Choosing N-representability conditions beyond P, Q and G: 8 electrons in 7 orbitals of the molecule B=C1CN1 with its C2–N bond stretched to 1.80 Å

The molecule C₂H₄BN (SMILES B=C1CN1, with its heavy atoms numbered from the left), with its C2–N bond stretched from 1.43 to 1.80 Å. Bond lengths in Å: B–C2 1.35; C3–H7 1.09. We keep 8 electrons in 7 localized RHF/6-31G orbitals, and freeze the other 20. Filled in the mean field: 1 = σ(C2–N), 2 = σ(C3–H7), 3 = sp(N), 4 = π(B–C2). Empty: 5 = π*(B–C2), 6 = σ*(C2–N), 7 = σ*(C3–H7).

H = Σ h_pq E_pq + ½ Σ (pq|rs)(E_pq E_rs − δ_qr E_ps), where E_pq = a_p†a_q + b_p†b_q, and a and b annihilate up and down electrons. Our bounds are for this finite model, defined by these rounded integrals, with h_pq = h_qp, (pq|rs) = (qp|rs) = (rs|pq) and all others zero. Repulsion integrals under 8 were replaced by their mean field. All energies are in millihartree.
h11 = −3081, h22 = −2896, h33 = −3158, h44 = −2343, h55 = −1933, h66 = −2744, h77 = −1995, h12 = −11, h13 = −137, h14 = −5, h16 = 125, h17 = −18, h23 = −19, h24 = 62, h25 = 18, h27 = −191, h34 = 29, h35 = 27, h36 = 89, h37 = 23, h45 = 397, h47 = 17, h56 = 2, h57 = −28, h67 = 32
(11|11) = 493, (11|22) = 267, (11|33) = 442, (11|44) = 341, (11|55) = 322, (11|66) = 513, (11|77) = 267, (22|22) = 693, (22|33) = 265, (22|44) = 223, (22|55) = 210, (22|66) = 274, (22|77) = 639, (33|33) = 773, (33|44) = 219, (33|55) = 207, (33|66) = 469, (33|77) = 263, (44|44) = 443, (44|55) = 429, (44|66) = 370, (44|77) = 222, (55|55) = 448, (55|66) = 350, (55|77) = 209, (66|66) = 574, (66|77) = 274, (77|77) = 639
(13|13) = 36, (14|14) = 12, (15|15) = 8, (16|16) = 160, (27|27) = 158, (36|36) = 40, (45|45) = 122, (46|46) = 14, (56|56) = 13
(11|12) = −10, (11|13) = 29, (11|16) = −18, (11|24) = −9, (11|27) = 41, (11|36) = −30, (11|37) = −8, (11|45) = −77, (11|57) = −8, (22|12) = 13, (22|23) = −14, (22|25) = −35, (22|37) = 13, (22|45) = −53, (22|47) = −21, (33|13) = 19, (33|16) = −163, (33|17) = 9, (33|27) = 29, (33|35) = −27, (33|37) = −34, (33|45) = −41, (33|67) = −11, (44|16) = 97, (44|25) = 13, (44|27) = 25, (44|36) = −19, (44|45) = −54, (44|47) = 16, (44|57) = −8, (55|16) = 91, (55|25) = 14, (55|27) = 24, (55|35) = 8, (55|36) = −17, (55|45) = −18, (55|47) = 15, (66|12) = −11, (66|13) = 20, (66|17) = 8, (66|24) = −10, (66|27) = 42, (66|36) = −25, (66|37) = −10, (66|45) = −107, (66|57) = −10, (77|12) = 10, (77|17) = −8, (77|23) = −13, (77|25) = −31, (77|27) = −11, (77|37) = 15, (77|45) = −53, (77|47) = −22
(13|16) = −8, (13|36) = −36, (14|46) = 11, (14|56) = −10, (15|46) = −9, (15|56) = 9, (16|35) = 10, (16|37) = 10, (16|45) = −40, (16|47) = 8, (16|67) = 8, (24|27) = −9, (24|45) = 9, (27|45) = −11, (27|57) = −13, (45|57) = 9, (46|56) = −13

How cheaply can we bound the energy E of the lowest singlet to within 0.3? The variational 2-RDM (two-electron reduced density matrix) lower bound, or bootstrap, is a semidefinite program. Its unknowns are the one- and two-body moments (expectation values), and it minimizes ⟨H⟩ under conditions that the true state meets. The moments that it finds, the minimizer, need not be those of any state. They can be taken real, and averaged over spin rotations. We start with the sum rules ⟨N⟩ = 8, ⟨E_pq N⟩ = 8⟨E_pq⟩ and ⟨S²⟩ = 0, and with ⟨O†O⟩ ≥ 0 for every O that removes two electrons (the P condition), adds two (Q) or moves one (G). At each step we try further conditions, going on to larger ones, up to a limit, if none gains much. We shortlist them by their results, and from that list keep the cheapest that meets the target, or else the cheapest that gains at least two thirds as much as the best.

For orbital 1, say, α1 = a1†a1, β1 = b1†b1, α1′ = 1 − α1, n1 = E11, m1 = 2 − n1, S1 is its spin, and z1 and s1 project on zero and single occupation. A configuration lists the number of electrons in each orbital. The upper bound comes from a truncated configuration-interaction (CI) trial state, here multireference CISD (up to two electrons moved from 2222000, 2220200 or 0222020), at −13688.909. Its main configurations, with their weights rounded down, are 2222000 93.2%, 2220200 2.9%, 0222020 2.2%, 2022002 0.76%, 1221110 0.30%, 0220220 0.08%. We build several such states with the help of full CI, which is affordable here, and pick one with a small error. Full CI also guides the search, by showing how much is left to gain. Numbers are computed in floating point unless they are called proved. Proved bounds are rounded outwards. Unproved energies and gains can be off by 1 in their last digit, as we round them so that they add up. Working uses the printed numbers, an expectation value given without working uses the unrounded moments, and a 0 may be a small number rounded.

Step 1. P, Q and G give −13691.790, which leaves a gap of 2.881. We show a few of the moments, rounded, in units of 10⁻⁴. We mostly pick ones that differ a lot from the trial state's, or that a test below depends on.
moment | meaning | trial state | minimizer
z4 | π(B–C2) empty | 314 | 341
m1m4 | holes in σ(C2–N) times holes in π(B–C2) | 68 | 207
m2n7 | holes in σ(C3–H7) times electrons in σ*(C3–H7) | 324 | 333
m4n6 | holes in π(B–C2) times electrons in σ*(C2–N) | 75 | 238
n6n7 | electrons in σ*(C2–N) times electrons in σ*(C3–H7) | 10 | 111
S4·S6 | spin correlation of π(B–C2) and σ*(C2–N) | 7 | 16
E51E64 | electrons from σ(C2–N) to π*(B–C2) and from π(B–C2) to σ*(C2–N) | 183 | 526
Against the trial state, the minimizer changes the terms of H that move no electrons by +4.59. Among the others, it saves most on moving two electrons from σ(C2–N) and π(B–C2) to π*(B–C2) and σ*(C2–N) (−1.88), then a pair from σ(C2–N) to σ*(C2–N) (−1.10), then a pair from π(B–C2) to π*(B–C2) (−0.92).
With K = n5 + n6 + n7 electrons excited, ⟨K(K − 1)⟩/⟨K⟩ would be 1 for double excitations alone. It is 1.08 in the trial state and 1.50 in the minimizer, whose excitations come in larger bunches.

Erdahl's T1 condition is ⟨O†O + OO†⟩ ≥ 0 for any sum O of products of three annihilators. The three-body terms cancel. T2 is like T1, but for products of a creator followed by two annihilators. The negative eigenvalues of the whole T1 matrix, over spin orbitals, add up to −999 in those units, with most weight on products of the orbitals 456 (17%), 127 (9%), 145 (9%) and 146 (9%). Those of T2 add up to −5029, led by 1†45 (5%), 6†16 (4%), 4†45 (4%) and 4†46 (4%).

To find the numbered tests, we scan thousands of simple inequalities at the minimizer, and pick a few that it breaks, favouring short ones with a large estimated gain.

(1) The spin of σ*(C2–N) can couple to π(B–C2) only while that holds one electron, and S4·S6 is −¾ in a singlet and ¼ in a triplet. So S4·S6 ≤ ¼ s4.
⟨¼ s4 − S4·S6⟩ = ¼(26) − 16 = −9.5, which is impossible. The trial state gives 3.2.

(2) X = α2′ + β2′ + α6 − α7 − β7 takes integer values, so X(X − 1) ≥ 0.
⟨½X(X − 1)⟩ = ⟨α7 + β7 + α2′β2′ + α2′α6 + β2′α6 − α2′α7 − β2′α7 − α2′β7 − β2′β7 − α6α7 − α6β7 + α7β7⟩ = 86 + 86 + 83 + 16 + 19 − 84 − 83 − 83 − 84 − 27 − 29 + 84 = −16, which is impossible. The trial state gives 3.

T2′ extends T2 by letting each of its two squares add its own single annihilators, on any of the same orbitals, to O. Braces limit O to some orbitals. Three sets in braces give the orbitals for each of O's three factors. We can ask that a few orbitals have a positive reduced density matrix, with only the electron numbers and spins that the other orbitals can complete. Its higher moments are new unknowns, shared with any other condition on those orbitals.
A condition's cost is its number of Lagrange multipliers: one for an equation or inequality, and r(r + 1)/2 for each spin block with r rows, which makes 3724 for P, Q and G. Its least eigenvalue is that of its matrix at the current minimizer, in the moments' units, with a row for each distinct product of operators. Its gain is the rise in the bound when we add it and solve again. A density matrix has a row for each allowed state. Higher moments are chosen to make the least eigenvalue as large as possible, even where kept conditions share them.
To search for good orbitals for a type of condition, we estimate the gains of many choices, solve with up to three of the most promising, and list the best. Other candidates may just take the orbitals of a numbered test. In all we solve with 13 conditions, and list 7.
condition | cost | least eigenvalue | gain
density matrix of {4,6} | 15 | −4.8 | 0.056
(1) for every choice of orbitals | 42 | – | 0.062
density matrix of {4,5,6} | 105 | −1.8 | 0.347
density matrix of {2,6,7} | 105 | −0.84 | 0.088
T2′ on {1,6}†{4}{4,5} | 108 | −29 | 0.448
T1 on {1,4,5,6} | 220 | −45 | 1.075
T2 on {1,4,6}†{4,5}{4,6} | 276 | −53 | 0.758
We keep T1 on {1,4,5,6}, and the gap falls to 1.806.

Step 2. The unit is now 10⁻⁵.
moment | meaning | trial state | minimizer
m1n7 | holes in σ(C2–N) times electrons in σ*(C3–H7) | 97 | 1343
m2n5 | holes in σ(C3–H7) times electrons in π*(B–C2) | 132 | 1590
m2n7 | holes in σ(C3–H7) times electrons in σ*(C3–H7) | 3239 | 3334
n6n7 | electrons in σ*(C2–N) times electrons in σ*(C3–H7) | 96 | 1591
E61E54 | electrons from σ(C2–N) to σ*(C2–N) and from π(B–C2) to π*(B–C2) | 8497 | 9873
⟨K(K − 1)⟩/⟨K⟩ is 1.52, against 1.08 in the trial state.

The negative eigenvalues of T1 add up to −7940, led by 456 (11%), 127 (8%), 145 (7%) and 247 (7%). Those of T2 add up to −39465, led by 6†16 (3%), 5†45 (3%), 1†45 (2%) and 6†27 (2%).

(3) This tests the amplitude for moving an electron from π*(B–C2) to σ*(C3–H7) with the T1 operators u = b1a2a7, v = b1a2a5 and w = a2a4b6, writing (u,v) for ⟨u†v + vu†⟩.
(u,u) = ⟨β1α2α7 + β1′α2′α7′⟩ = ⟨α7 + β1′α2′ − β1′α7 − α2′α7⟩ = 862 + 301 − 341 − 837 = −15, which is already impossible
(v,v) = ⟨β1α2α5 + β1′α2′α5′⟩ = ⟨α5 + β1′α2′ − β1′α5 − α2′α5⟩ = 3486 + 301 − 241 − 407 = 3139
(w,w) = ⟨α2α4β6 + α2′α4′β6′⟩ = ⟨β6 + α2′α4′ − α2′β6 − α4′β6⟩ = 2879 + 377 − 356 − 372 = 2528
(u,v) = ⟨a7†a5 − a7†a5β1′ − a7†a5α2′⟩ = 244 − (−68) − 21 = 291
(u,w) = ⟨a7†b1†b6a4⟩ = 188
(v,w) = ⟨a4†b6†b1a5⟩ = −336
For O = 13u − v − w, (O,O) = 169(−15) + 3139 + 2528 − 26(291) − 26(188) + 2(−336) = −9994, which is impossible. The trial state gives 2383.

(4) X = α2′ + β6 − α7 takes integer values, so X(X − 1) ≥ 0.
⟨½X(X − 1)⟩ = ⟨α7 + α2′β6 − α2′α7 − β6α7⟩ = 862 + 356 − 837 − 405 = −24, which is impossible. The trial state gives 15.1. Mixing in 24/39.1 ≈ 61% of the trial state would repair it, so alone it can close at most that much of the gap.

Doublet or quartet limits O to that spin.
We solve with 26 conditions, and list 12. From a long list like this one we also drop some at random, but never the best of all.
condition | cost | least eigenvalue | gain
(4) alone | 1 | – | 0.012
(3) with any coefficients | 6 | −60 | 0.049
T1 on {2}{1,4}{5,6,7} | 99 | −165 | 0.101
density matrix of {2,6,7} | 105 | −15 | 0.084
T1 on {2,4,5,7} | 220 | −213 | 0.185
T2 on {1,4,6}†{4,5}{4,6} | 276 | −40 | 0.023
density matrices of {1,4,5}, {2,5,7} and {4,5,7} | 315 | −26 | 0.220
T2 on {2,7}†{4,5}{2,4,5,7} | 355 | −99 | 0.078
density matrices of {1,4,5}, {2,4,5}, {2,5,7} and {4,5,7} | 420 | −27 | 0.262
quartet T2 on {1,2,5,6}†{1,5,6,7}{4,5,6,7} | 820 | −180 | 0.216
T1 on {1,3,4,5,6} | 875 | −91 | 0.334
density matrix of {1,4,5,6} | 902 | −2.5 | 0.402
The last addition has cut the gain of T2 on {1,4,6}†{4,5}{4,6} from 0.758 to 0.023. We keep T1 on {1,3,4,5,6}, and the gap falls to 1.472.

Step 3. The unit is now 10⁻⁴.
moment | meaning | trial state | minimizer
m2n5 | holes in σ(C3–H7) times electrons in π*(B–C2) | 13 | 167
m2n6 | holes in σ(C3–H7) times electrons in σ*(C2–N) | 8 | 161
m4n7 | holes in π(B–C2) times electrons in σ*(C3–H7) | 15 | 161
n6n7 | electrons in σ*(C2–N) times electrons in σ*(C3–H7) | 10 | 165
E61E54 | electrons from σ(C2–N) to σ*(C2–N) and from π(B–C2) to π*(B–C2) | 850 | 980
⟨K(K − 1)⟩/⟨K⟩ is 1.52, against 1.08 in the trial state.

The negative eigenvalues of T1 add up to −685, led by 267 (9%), 145 (9%), 456 (8%) and 247 (7%). Those of T2 add up to −3581, led by 6†16 (3%), 5†45 (3%), 4†27 (2%) and 4†45 (2%).

(5) This tests the amplitude for moving an electron from π*(B–C2) to σ*(C3–H7) with the T1 operators u = b2a4a5, v = b2a4a7 and w = a4a5b5.
(u,u) = ⟨β2α4α5 + β2′α4′α5′⟩ = ⟨α5 + β2′α4′ − β2′α5 − α4′α5⟩ = 345 + 40 − 40 − 336 = 9
(v,v) = ⟨β2α4α7 + β2′α4′α7′⟩ = ⟨α7 + β2′α4′ − β2′α7 − α4′α7⟩ = 86 + 40 − 83 − 41 = 2
(w,w) = ⟨α4α5β5 + α4′α5′β5′⟩ = ⟨α4′ − α4′α5 − α4′β5 + α5β5⟩ = 346 − 336 − 323 + 318 = 5
(u,v) = ⟨a7†a5 − a7†a5β2′ − a7†a5α4′⟩ = 23 − 2 − 8 = 13
(u,w) = ⟨−b5†b2α4′ + b5†b2α5⟩ = −6 + (−4) = −10
(v,w) = ⟨a5†b5†b2a7⟩ = −1
For O = u − v + w, (O,O) = 9 + 2 + 5 − 2(13) + 2(−10) − 2(−1) = −28, which is impossible. The trial state gives 9.5. So alone it can close at most 28/37.5 ≈ 75% of the gap.

We solve with 32 conditions, and list 12.
condition | cost | least eigenvalue | gain
(5) alone | 1 | – | 0.027
(5) with any coefficients | 6 | −10 | 0.028
density matrices of {2,5,7} and {4,5,7} | 210 | −2.8 | 0.153
quartet T2 on {2,4,5,7} | 300 | −19 | 0.169
T1 on {2,3,4,5,7} | 875 | −22 | 0.210
density matrix of {2,4,5,7} | 902 | −1.1 | 0.273
quartet T2 on {2,3,4,5,7} | 1275 | −19 | 0.222
density matrices of {1,4,5,6} and {2,4,5,7} | 1804 | −1.1 | 0.525
T2 on {2,4,5,7}†{2,4,5}{2,5,7} | 1896 | −21 | 0.192
T1 on {5,6,7}{1,2,4,5,7}{1,2,4,6,7} | 2143 | −28 | 0.327
T1 on {1,2,4,5,6,7} | 2695 | −30 | 0.356
quartet T2 on {1,2,4,5,6,7}†{4,5,6}{1,2,3,5,6,7} | 4095 | −32 | 0.393
We keep the density matrices of {1,4,5,6} and {2,4,5,7}, and the gap falls to 0.947.

Step 4.
moment | meaning | trial state | minimizer
m2n6 | holes in σ(C3–H7) times electrons in σ*(C2–N) | 8 | 153
m4n5 | holes in π(B–C2) times electrons in π*(B–C2) | 1288 | 1307
m4n6 | holes in π(B–C2) times electrons in σ*(C2–N) | 75 | 102
n6n7 | electrons in σ*(C2–N) times electrons in σ*(C3–H7) | 10 | 161
E61E54 | electrons from σ(C2–N) to σ*(C2–N) and from π(B–C2) to π*(B–C2) | 850 | 940
Against the trial state, the minimizer changes the terms of H that move no electrons by +2.19. Among the others, it saves most on moving two electrons from σ(C2–N) and π(B–C2) to π*(B–C2) and σ*(C2–N) (−0.71), then a pair from σ(C3–H7) to σ*(C3–H7) (−0.41), then a pair from σ(C2–N) to σ*(C2–N) (−0.32).
⟨K(K − 1)⟩/⟨K⟩ is 1.32, against 1.08 in the trial state.

The negative eigenvalues of T1 add up to −388, led by 267 (15%), 456 (13%), 127 (9%) and 145 (9%). Those of T2 add up to −1847, led by 6†16 (5%), 1†27 (3%), 6†27 (3%) and 4†46 (3%).

(6) This tests the amplitude for moving an electron from σ*(C2–N) to σ*(C3–H7) with the T1 operators u = a4a5a6, v = a1a4a5 and w = a4a5a7.
(u,u) = ⟨α4α5α6 + α4′α5′α6′⟩ = ⟨α4′ − α4′α5 − α4′α6 + α5α6⟩ = 341 − 333 − 23 + 16 = 1
(v,v) = ⟨α1α4α5 + α1′α4′α5′⟩ = ⟨α5 + α1′α4′ − α1′α5 − α4′α5⟩ = 342 + 13 − 19 − 333 = 3
(w,w) = ⟨α4α5α7 + α4′α5′α7′⟩ = ⟨α4′ − α4′α5 − α4′α7 + α5α7⟩ = 341 − 333 − 6 + 5 = 7
(u,v) = ⟨−a6†a1α4′ + a6†a1α5⟩ = −3 + 2 = −1
(u,w) = ⟨−a7†a6α4′ + a7†a6α5⟩ = −(−1) + 5 = 6
(v,w) = ⟨−a7†a1α4′ + a7†a1α5⟩ = −(−1) + 2 = 3
For O = 2u + v − w, (O,O) = 4(1) + 3 + 7 + 4(−1) − 4(6) − 2(3) = −20, which is impossible. The trial state gives 11.1.

A triangle inequality says that the probabilities of an occupation pattern on three spin orbitals and of its opposite have a nonnegative sum.
We solve with 15 conditions, and list 11.
condition | cost | least eigenvalue | gain
(6) with any coefficients | 6 | −3.8 | 0.008
T1 on {4}{5}{1,6,7} | 27 | −3.8 | 0.009
density matrices of {1,2,7}, {1,6,7}, {2,3,7} and {2,6,7} | 420 | −2.4 | 0.113
all triangle inequalities | 728 | −0.20 | 0.001
density matrix of {1,2,6,7} | 902 | −0.97 | 0.141
quartet T2 on {1,2,4,6,7} | 1275 | −12 | 0.074
quartet T2 on {1,2,4,5,6,7}†{4,5,6}{1,2,3,5,6,7} | 4095 | −16 | 0.119
T2′ on {1,2,6,7}†{2,6,7}{1,2,4,7} | 4761 | −18 | 0.118
all of T1 | 6958 | −18 | 0.243
quartet T2 | 10878 | −19 | 0.307
T2′ on {1,3,5,6,7}†{1,2,5,6}{2,4,6,7} | 14080 | −27 | 0.230
We keep all of T1, and the gap falls to 0.704.

Step 5.
moment | meaning | trial state | minimizer
m1m2 | holes in σ(C2–N) times holes in σ(C3–H7) | 8 | 63
m2n6 | holes in σ(C3–H7) times electrons in σ*(C2–N) | 8 | 75
n6n7 | electrons in σ*(C2–N) times electrons in σ*(C3–H7) | 10 | 80
E72² | a pair from σ(C3–H7) to σ*(C3–H7) | −1780 | −1803
E61E54 | electrons from σ(C2–N) to σ*(C2–N) and from π(B–C2) to π*(B–C2) | 850 | 934

The negative eigenvalues of T2 add up to −246, led by 6†16 (10%), 1†16 (7%), 6†66 (4%) and 4†35 (3%).

condition | cost | least eigenvalue | gain
quartet T2 | 10878 | −2.2 | 0.098
T2′ on {1,3,4,5,6}†{1,3,6}{1,4,5,6,7} | 11983 | −9.6 | 0.242
T2 on {1,3,4,5,6,7}†{1,7}{1,2,3,4,5,6,7} | 12651 | −4.2 | 0.119
We keep T2′ on {1,3,4,5,6}†{1,3,6}{1,4,5,6,7}, and the gap falls to 0.462.

Step 6.
moment | meaning | trial state | minimizer
m1m2 | holes in σ(C2–N) times holes in σ(C3–H7) | 8 | 25
m2n6 | holes in σ(C3–H7) times electrons in σ*(C2–N) | 8 | 36
n6n7 | electrons in σ*(C2–N) times electrons in σ*(C3–H7) | 10 | 39
E72² | a pair from σ(C3–H7) to σ*(C3–H7) | −1780 | −1803
E61E54 | electrons from σ(C2–N) to σ*(C2–N) and from π(B–C2) to π*(B–C2) | 850 | 901

The negative eigenvalues of T2 add up to −97, led by 4†45 (6%), 5†45 (5%), 6†16 (4%) and 4†27 (4%).

We solve with 7 conditions, and list 5.
condition | cost | least eigenvalue | gain
density matrix of {2,3,5,7} | 902 | −0.04 | 0.015
T2′ on {2,3,4,5,7}†{2,3,7}{2,4,7} | 3705 | −1.7 | 0.005
quartet T2 | 10878 | −1.2 | 0.032
all of T2 | 69874 | −3.4 | 0.236
all of T2′ | 74781 | −8.5 | 0.236
We keep all of T2, and the gap falls to 0.226.

These six additions cost 91714, and meet the target. Leaving out each addition in turn would lose 0.000, 0.000, 0.008, 0.001, 0.000 and 0.236. So T2′ on {1,3,4,5,6}†{1,3,6}{1,4,5,6,7}, the costliest that the target can spare, could now be dropped, which would save 11983 and leave a gap of 0.226. For comparison, P, Q and G would leave 0.885 with all of T1 at a cost of 6958, or 0.235 with all of T2′ at a cost of 74781.

For the conditions that we kept, the Lagrange multipliers write H as a constant plus terms with nonnegative expectation values (a sum-of-squares certificate, too long to print). Rounding them and the trial state, checking in exact arithmetic and rounding the result outwards proves −13689.136 ≤ E ≤ −13688.909.
Evaluating the certificate in the trial state shows where the remaining gap is, rounded so as to add up: 0.016 in Q, 0.011 in G, 0.012 in the density matrices of {1,4,5,6} and {2,4,5,7}, 0.001 in all of T1 and 0.186 in all of T2. The other conditions have under 0.001 each. Full CI gives −13689.086, so 0.177 of the gap is the trial state's own error.